The magnetization curve of the spin-½ Heisenberg chain with bond pattern J, J, J′, J′

Each cell n ∈ ℤ has spins aₙ, bₙ, cₙ and dₙ of length ½ (ħ = 1), and

H = H₀ − h Sᶻ_total, with H₀ = Σₙ [−aₙ·bₙ − bₙ·cₙ + 0.75 (cₙ·dₙ + dₙ·aₙ₊₁)].

Bound M, the ground state's Sᶻ per cell, for h ≥ 0.

Bounds on energies, M and h are rounded outwards (lower ones down, upper ones up). Widths come from the printed bounds.

Let e(h) be the ground-state energy per cell. At h = 0.9, the translates of

K = −a₂·b₂ − 0.08 b₁·c₁ − 0.92 b₂·c₂ + 0.2 c₁·d₁ + 0.55 c₂·d₂ + 0.75 d₁·a₂ − 0.9 aᶻ₂ − 0.9 bᶻ₂ − 0.2 cᶻ₁ − 0.7 cᶻ₂ − 0.52 dᶻ₁ − 0.38 dᶻ₂

add up to H. The lowest sectors of K begin at −2.027 for total Sᶻ = ½ (35 states), −2.053 for 3/2 (21), −2.05734 for 5/2 (7) and −1.925 for 7/2 (1). So e(0.9) ≥ −2.0574.

Below, L ≤ e comes in the same way from clusters of up to ten spins, with the best added operator that cancels between translates. These are separate certificates, which are not printed, and L(0.9) = −2.05263 improves on the bound from K. A matrix-product state with ⟨H₀⟩ ≤ ε and magnetization m (both rounded safely) gives e ≤ U = ε − hm, rounded up. Reversing all spins shows that M ≥ 0 for h > 0. A ground state at h is a trial state at h′, so (h′ − h)M ≤ U(h) − L(h′), and the best h′ on each side gives the last column. A cluster certificate proves M = 2 for h > 1.052.

h | ε | m | U | L | proved M
0 | −1.15259 | 1 | −1.15259 | −1.15272 | within ±1.01
0.1 | −1.15259 | 1 | −1.25259 | −1.25267 | 0.9987 to 1.0001
0.2 | −1.15259 | 1 | −1.35259 | −1.35265 | 0.99935 to 1.00006
0.3 | −1.15259 | 1 | −1.45259 | −1.45264 | 0.99960 to 1.00007
0.4 | −1.15259 | 1 | −1.55259 | −1.55263 | 0.99973 to 1.00008
0.5 | −1.15259 | 1 | −1.65259 | −1.65263 | 0.99980 to 1.00010
0.6 | −1.15259 | 1 | −1.75259 | −1.75263 | 0.99985 to 1.00014
0.7 | −1.15259 | 1 | −1.85259 | −1.85263 | 0.99988 to 1.00020
0.8 | −1.15259 | 1 | −1.95259 | −1.95263 | 0.99990 to 1.00040
0.9 | −1.15259 | 1 | −2.05259 | −2.05263 | 0.99992 to 1.00090
1 | −1.15259 | 1 | −2.15259 | −2.15268 | 0.99 to 1.73
1.1 | −0.125 | 2 | −2.325 | −2.325 | 2

The trial energy −1.15259 − h exceeds L(0) by at most 0.00013 and L(0.9) by at most 0.00004, so 1 − 0.00013/h ≤ M ≤ 1 + 0.00004/(0.9 − h) in between. For 0.25 ≤ h ≤ 0.75, this keeps M within 0.99948 to 1.00027, where 1 is 1/2 of saturation. The trial state at h = 0 has, averaged over n, ⟨aᶻₙ⟩ = 0.393, ⟨bᶻₙ⟩ = 0.483, ⟨cᶻₙ⟩ = 0.393, ⟨dᶻₙ⟩ = −0.269, ⟨aₙ·bₙ⟩ = 0.221, ⟨bₙ·cₙ⟩ = 0.221, ⟨cₙ·dₙ⟩ = −0.474 and ⟨dₙ·aₙ₊₁⟩ = −0.474.

At h = 0.5, the rows 0.2 and 0.9 give (−1.35265 + 1.65259)/0.3 ≤ M ≤ (−1.65259 + 2.05263)/0.4. That interval depends on the cluster (a run of sites in the order a₁, b₁, c₁, d₁, a₂, …) as follows. The row b₁…d₂ beats the −2.0574 of K on the same cluster, because K has only simple weights and no other added operator.

best of up to three clusters of each length, by the sum of both L | L(0.2) | L(0.9) | M(0.5) | width, as a part of saturation | time
b₁…b₂ | −1.3603 | −2.073 | 0.974 to 1.052 | 3.9% | 0.05 s
a₁…b₂ | −1.3546 | −2.0597 | 0.993 to 1.018 | 1.3% | 0.08 s
b₁…d₂ | −1.3544 | −2.05321 | 0.9939 to 1.0016 | 0.39% | 0.1 s
a₁…d₂ | −1.35319 | −2.05319 | 0.9980 to 1.0015 | 0.18% | 0.3 s
a₁…a₃ | −1.35274 | −2.05279 | 0.9995 to 1.0005 | 0.050% | 1 s
first table (up to 10 spins) | −1.35265 | −2.05263 | 0.99980 to 1.00010 | 0.015% | 6 s

The rounded table can't prove an exactly flat plateau, but it limits how wide one can be. A state of magnetization M has ⟨H₀⟩ ≥ L + hM for every row of the first table. To be a ground state it must lie at or below every trial energy, which is possible only between the fields listed here for chosen values of M.

M | ⟨H₀⟩ ≥ | lowest h | highest h
0 | −1.15272 | 0 | (−1.15259 + 1.15272)/1 ≤ 0.01
1 | −1.15263 | 0 | (−0.125 + 1.15263)/(2 − 1) ≤ 1.03